Proving Temple's hypothesis for ¹Σ⁺, ³Σ⁺ and ³Π in BH₃⁶⁺ (line with spacings R, 2R and R, R = 1.25 bohr)

Two electrons move in the continuum around fixed nuclei: H(1), B, H(2) and H(3) lie on a line in that order, with spacings R, 2R and R, where R = 1.25. In atomic units Ĥ = h₁ + h₂ + 1/r₁₂, with h = −∇²/2 − 1/r_H(1) − 5/r_B − 1/r_H(2) − 1/r_H(3). Energies omit the nuclear repulsion, 1/1.25 + 5/1.25 + 5/2.5 + 1/3.75 + 5/3.75 + 1/5 = 8.6. The point group is C∞v, of whose rotations about the z axis only multiples of 45° are used to sort the states. In each of the sectors ¹Σ⁺ (totally symmetric), ³Σ⁺ and ³Π (transforming like x), the levels are E₀ ≤ E₁ ≤ …, with each multiplet counted once. How much repulsion must a bound on E₁ keep for Temple's inequality to bound E₀?

Bounds are rounded outwards (lower ones and ρ down, upper ones up). Gaps and widths come from the printed numbers, and the gaps are rounded up.

For a normalized ψ of K symmetrized correlated Gaussians, λ = ⟨Ĥ⟩ is an upper bound and r = (Ĥ − λ)ψ is the residual. If λ < ρ ≤ E₁, then (Ĥ − E₀)(Ĥ − ρ) ≥ 0, which gives Temple's E₀ ≥ λ − ‖r‖²/(ρ − λ). Even with half its kinetic energy, h is certified to stay above −30. So with T the electrons' kinetic energy and any s > 0, Ĥ + c ≥ (T + s)/2 for c = 60 + s/2. Dividing the product by Ĥ + c discounts the residual's short wavelengths, and gives the weighted bound E₀ ≥ λ − μ(ρ + c)/(ρ − λ) for a certified μ ≥ 2⟨r|(T + s)⁻¹|r⟩. Both norms are rounded up far enough to cover the rounding of λ.

The states of h below −2.21 are counted by the eigenvalues above 1 of its Birman–Schwinger kernel. Expanding that in 1540 Sturmians, with a bound on the rest, shows that eigenvalue number 16 is at most 0.945, so there are only 15: 7×σ + 3×π + δ. Gaussian orbitals |i⟩ approximate those, and 7×σ + 3×π + δ more, marked °, allow for correlation. Bounds on their residuals prove h ≥ Σ eᵢ|i⟩⟨i| − 2.21(1 − P), where P projects on all 30. These are the main ones used below, with their radius about the centre of charge, their mean inverse distance from each kind of centre (which shows where they sit) and their e:

orbital | √⟨r²⟩ | ⟨1/r_H(1)⟩ | ⟨1/r_B⟩ | ⟨1/r_H(2)⟩ | ⟨1/r_H(3)⟩ | e
1σ | 0.717 | 0.80 | 5.00 | 0.40 | 0.27 | −13.969
2σ | 1.57 | 1.41 | 1.24 | 0.32 | 0.23 | −4.938
3σ | 1.11 | 0.53 | 1.24 | 0.53 | 0.32 | −4.468
1π | 1.24 | 0.71 | 1.29 | 0.38 | 0.26 | −4.468
4σ | 2.2 | 0.32 | 0.50 | 1.26 | 0.77 | −3.316
5σ | 2.1 | 1.01 | 0.75 | 0.37 | 0.30 | −2.796
2π | 1.9 | 0.54 | 0.61 | 0.47 | 0.32 | −2.657
6σ | 2.7 | 0.56 | 0.59 | 0.43 | 0.49 | −2.460
3π | 2.5 | 0.52 | 0.64 | 0.33 | 0.24 | −2.406
7σ | 2.7 | 0.35 | 0.58 | 0.50 | 0.61 | −2.336
9σ° | 2.3 | 0.79 | 0.90 | 0.51 | 0.30 | −1.153
10σ° | 2.0 | 0.60 | 1.10 | 0.42 | 0.32 | −0.908
14σ° | 0.88 | 0.82 | 7.99 | 0.40 | 0.27 | 9.082

Without repulsion a configuration has its bare energy, the sum of its e. A state with an electron outside P is only known to lie above −13.969 − 2.21 = −16.179, a ceiling on every bound from these orbitals. Bazley's projection restores part of the repulsion: by Cauchy–Schwarz, 1/r₁₂ is at least the operator that is (Q r₁₂ Q)⁻¹ on a set Q of configurations and 0 elsewhere, so that replacement lowers every level. A bound is set either by an eigenvalue of the matrix inside Q or by something left outside. Q starts from the lowest two configurations. Each later step adds the lowest one outside if that holds the bound down, and otherwise the one that gains most at that step. The first few give a certificate: with their bare energies D on a diagonal and a rounded matrix M ≥ Q r₁₂ Q, completing squares in D + M⁻¹ − x leaves as many negative ones as there are eigenvalues below x. That is done with the exact M⁻¹ and shown rounded, without terms under 0.0005, and rounding M and x can leave it a little below the table's row for the same configurations. The conclusions use each table's last row, and not these short certificates. Each table also shows how far below λ the two bounds on E₀ fall with that ρ, rounded up.

¹Σ⁺ has 14·15/2 (σ⊗σ) + 6·7/2 (π⊗π) + 2·3/2 (δ⊗δ) = 129 configurations. With K = 128 (14 s), λ = −24.9666342, ‖r‖² = 3.19, s = 20, c = 70 and μ = 1.90×10⁻⁶.

added to Q | its bare energy | ρ set by | ρ | ρ − λ | Temple gap | weighted gap
nothing |  | 1σ 2σ | −18.907 | 6.0596342 | 0.527 | 0.0000161
(1σ)² | −13.969 − 13.969 = −27.938 | 1σ 2σ | −18.907 | 6.0596342 | 0.527 | 0.0000161
1σ 2σ | −13.969 − 4.938 = −18.907 | 1σ 3σ | −18.437 | 6.5296342 | 0.489 | 0.0000151
1σ 3σ | −13.969 − 4.468 = −18.437 | Q's matrix | −17.955 | 7.0116342 | 0.455 | 0.0000142
1σ 6σ | −13.969 − 2.460 = −16.429 | Q's matrix | −17.931 | 7.0356342 | 0.454 | 0.0000141
1σ 9σ° | −13.969 − 1.153 = −15.122 | Q's matrix | −17.909 | 7.0576342 | 0.452 | 0.0000141
1σ 5σ | −13.969 − 2.796 = −16.765 | Q's matrix | −17.884 | 7.0826342 | 0.451 | 0.0000140
all 129 |  | Q's matrix | −17.790 | 7.1766342 | 0.445 | 0.0000139

Dropping the repulsion already gives ρ > λ. For the first three, with x = −17.956:

rows of M | rows of M⁻¹, to four decimals | diagonal of D + M⁻¹ − x
0.438  −0.068  −0.109 | 2.3561  0.1378  0.2074 | −7.6259
−0.068  1.062  0.067 | 0.1378  0.9530  −0.0409 | 0.0020
−0.109  0.067  1.194 | 0.2074  −0.0409  0.8587 | 0.3777

The quadratic form is about −7.626(v₁ − 0.018v₂ − 0.027v₃)² + 0.383(v₃ − 0.097v₂)² + 0.0009v₂². Outside Q nothing is below 1σ 4σ at −17.285, so E₁ ≥ −17.956, against the table's −17.955.

³Σ⁺ has 14·13/2 (σ⊗σ) + 6·5/2 (π⊗π) + 2·1/2 (δ⊗δ) = 107 configurations. With K = 256 (45 s), λ = −17.889643, ‖r‖² = 2.59, s = 20, c = 70 and μ = 6.95×10⁻⁶.

added to Q | its bare energy | ρ set by | ρ | ρ − λ | Temple gap | weighted gap
nothing |  | 1σ 3σ | −18.437 | −0.547357 | no bound | no bound
1σ 2σ | −13.969 − 4.938 = −18.907 | Q's matrix | −18.003 | −0.113357 | no bound | no bound
1σ 3σ | −13.969 − 4.468 = −18.437 | Q's matrix | −17.612 | 0.277643 | 9.33 | 0.001312
1σ 7σ | −13.969 − 2.336 = −16.305 | Q's matrix | −17.598 | 0.291643 | 8.89 | 0.001249
1σ 10σ° | −13.969 − 0.908 = −14.877 | Q's matrix | −17.579 | 0.310643 | 8.34 | 0.001173
1σ 4σ | −13.969 − 3.316 = −17.285 | Q's matrix | −17.564 | 0.325643 | 7.96 | 0.001120
1σ 14σ° | −13.969 + 9.082 = −4.887 | Q's matrix | −17.557 | 0.332643 | 7.79 | 0.001096
all 107 |  | Q's matrix | −17.522 | 0.367643 | 7.05 | 0.000993

In this order it takes two configurations to lift ρ above λ. For the first three, with x = −17.599:

rows of M | rows of M⁻¹, to four decimals | diagonal of D + M⁻¹ − x
1.107  −0.053  0.056 | 0.9058  0.0359  −0.0150 | −0.4022
−0.053  1.221  −0.275 | 0.0359  0.8395  0.0841 | 0.0015
0.056  −0.275  2.720 | −0.0150  0.0841  0.3765 | 1.6705

The quadratic form is about 1.670(v₃ − 0.009v₁ + 0.050v₂)² − 0.402(v₁ − 0.091v₂)² + 0.0006v₂². Outside Q nothing is below 1σ 4σ at −17.285, so E₁ ≥ −17.599, against the table's −17.598.

³Π has 14·6 (σ⊗π) + 6·2 (π⊗δ) = 96 configurations. With K = 256 (83 s), λ = −17.342113, ‖r‖² = 2.82, s = 20, c = 70 and μ = 8.55×10⁻⁶. This ψ also reaches ³Φ, which Bazley's bound puts above −16.179.

added to Q | its bare energy | ρ set by | ρ | ρ − λ | Temple gap | weighted gap
nothing |  | 1σ 2π | −16.626 | 0.716113 | 3.94 | 0.000638
1σ 1π | −13.969 − 4.468 = −18.437 | 1σ 2π | −16.626 | 0.716113 | 3.94 | 0.000638
1σ 2π | −13.969 − 2.657 = −16.626 | 1σ 3π | −16.375 | 0.967113 | 2.92 | 0.000475
1σ 3π | −13.969 − 2.406 = −16.375 | ceiling | −16.179 | 1.163113 | 2.43 | 0.000396

Dropping the repulsion already gives ρ > λ. For the first three, with x = −16.108:

rows of M | rows of M⁻¹, to four decimals | diagonal of D + M⁻¹ − x
1.041  −0.063  −0.308 | 1.0031  0.0197  0.1396 | −1.3259
−0.063  1.922  0.181 | 0.0197  0.5248  −0.0406 | 0.0068
−0.308  0.181  2.188 | 0.1396  −0.0406  0.4800 | 0.2130

The quadratic form is about −1.326(v₁ − 0.015v₂ − 0.105v₃)² + 0.228(v₃ − 0.169v₂)² + 0.0005v₂². Outside Q nothing is below the ceiling at −16.179, so E₁ ≥ −16.179.

Below, E₀ is enclosed by λ and the smallest gap. Separate Ritz calculations bound E₁ from above. The width of E₀'s enclosure is given relative to the ionization energy (the ion's ground energy, from a separate trial function, less this level's upper bound: −13.967 + 24.966 = 10.999 for ¹Σ⁺, −13.967 + 17.889 = 3.922 for ³Σ⁺, −13.967 + 17.342 = 3.375 for ³Π).

sector | leading configurations of E₀ → E₁ (uncertified) | E₀ | width | E₁ | E₁ − E₀
¹Σ⁺ | (1σ)² (98%) → 1σ 2σ (95%) | [−24.9666481, −24.9666342] | 0.00013% | [−17.79, −17.761] | [7.176, 7.206]
³Σ⁺ | 1σ 2σ (96%) → 1σ 3σ (93%) | [−17.890636, −17.889643] | 0.025% | [−17.522, −17.513] | [0.367, 0.378]
³Π | 1σ 1π (97%) → not identified | [−17.342509, −17.342113] | 0.012% | [−16.179, −16.032] | [1.163, 1.311]

The second Ritz value of ψ's Gaussians, −17.640 in ¹Σ⁺, is above E₁ and would be a false ρ. The lowest triplet is ³Σ⁺, as the same methods give ³Π ≥ −17.342509 and at least −16.179 in every other sector.